Stark shift of methylcyanamide at 20 kV/cm

Treat methylcyanamide (SMILES CNC#N) as a rigid rotor with principal axes a, b and c, ignoring nuclear spin and any torsion or inversion (whose tunnelling can average away a component of a real dipole). Its calculated dipole (B3LYP/def2-SVPD) is 4.74 D along the a axis, 1.24 D along the b axis and 0.56 D along the c axis. With no angular momentum about the field, a state is a function of the field's direction n = (x, y, z) in the frame (a, b, c). In GHz, with its rounded rotational constants, a coupling of 0.5034 per D·kV/cm and L = −i n×∇ on the unit sphere,

H = 37.7 L_x² + 4.85 L_y² + 4.44 L_z² − 47.7x − 12.5y − 5.6z.

Bound its lowest eigenvalue E, and how well 20 kV/cm orients the dipole. All claims are about this model, not about experiment.

Bounds, including derived ones and any figure marked "at least", are rounded outwards (lower ones down, upper ones up), and the field term's minimum is rounded down. Gaps and percentages come from the printed bounds.

The field term alone gives E ≥ −49.6277. To use the kinetic energy, take Barta's bound E ≥ min Hψ/ψ with ψ = exp(k·n). The linear part of this local energy is (9.29k_x − 47.7)x + (42.14k_y − 12.5)y + (42.55k_z − 5.6)z, and the rest is −37.7(n×k)_x² − 4.85(n×k)_y² − 4.44(n×k)_z². Cancelling the linear part, with k ≈ (5.13, 0.297, 0.132), proves E ≥ −132, worse than before. The better choice k = (1.9, 0.21, 0.095) has

Hψ/ψ ≈ −30.049x − 3.651y − 1.558z − 0.24x² + 3.543xy + 1.751xz − 16.369y² + 1.504yz − 19.171z².

Add 19.39(x² + y² + z² − 1), which is zero, and complete the squares:

19.15(x + 0.09251y + 0.04571z − 0.7846)² + 2.857(y + 0.2349z − 0.1524)² + 0.02128(z + 0.4796)² − 31.249.

Done in exact fractions, this gives E ≥ −31.25.

From above, k = (2.2, 0.23, 0.1) has |⟨n⟩| = coth 2|k| − 1/(2|k|) = 0.7744746, with |k| = 2.214249, and energy (0.7744746/2.214249)(4.645·2.2² + 21.07·0.23² + 21.275·0.1² − 47.7·2.2 − 12.5·0.23 − 5.6·0.1). Hence E ≤ −29.578.

For a convergent ladder, keep the spherical harmonics up to J, and within the rest replace the field term by its minimum, about −49.6277. That lowers H and leaves only shell J + 1 coupled; higher shells lie above 4.44(J + 2)(J + 3) − 49.6277. At J = 0 the coupled levels solve E = −47.7²/[3(−40.34 − E)] − 12.5²/[3(−7.49 − E)] − 5.6²/[3(−7.08 − E)], and the bound is the least of all these.

J | lower | Ritz (upper) | gap/|E| | time
0 | −55 | 0 | 185% | 4 ms
1 | −42 | −23 | 64% | 5 ms
2 | −30.8 | −28.9 | 6.4% | 8 ms
3 | −29.686 | −29.609 | 0.26% | 7 ms
4 | −29.6561 | −29.6542 | 0.0064% | 7 ms
5 | −29.655584 | −29.655557 | 9.1×10⁻⁵% | 8 ms
6 | −29.655578 | −29.655577 | 3.4×10⁻⁶% | 10 ms

So the exponentials miss E by 5.4% from below and 0.26% from above, and the ladder passes them at J = 2 and J = 3. Second-order perturbation theory, −(47.7²/9.29 + 12.5²/42.14 + 5.6²/42.55)/3 = −83.1, is too low by at least 53. Harmonic libration about the field, with quanta 21.14 and 26.91, gives half their sum less 49.6277, or −25.6, too high by at least 4.0. Taken alone, the dipole along a gives [−29.051, −29.050], the dipole along b gives [−1.2171, −1.2170] and the dipole along c gives [−0.24491, −0.24490]; their sum is too low by at least 0.85.

E is concave in the field, and its slope against the relative field is −√(47.7² + 12.5² + 5.6²)⟨cos⟩, for the angle between dipole and field. At 19.8 and 20.2 kV/cm it is at least −29.27593 and −30.03581, against at most −29.65557 midway. So (−29.27593 + 29.65557)/0.01 ≤ √(47.7² + 12.5² + 5.6²)⟨cos⟩ ≤ (−29.65557 + 30.03581)/0.01, and for methylcyanamide ⟨cos⟩ lies in [0.7649, 0.7662]. The last Ritz state has ⟨n⟩ = (0.771, 0.081, 0.036), uncertified, for a dipole along (0.961, 0.252, 0.113). The next eigenvalue of this H, 9.29 above E without a field, lies in [5.669913, 5.669933] by the last row's matrices, which is 35.3254 to 35.3256 above it.

Gaps and ratios use the printed bounds unless stated. Intermediate decimals and uncertified values are each rounded from full precision. The comparisons with E use the table's best bounds, which are tighter than the worked exponentials'.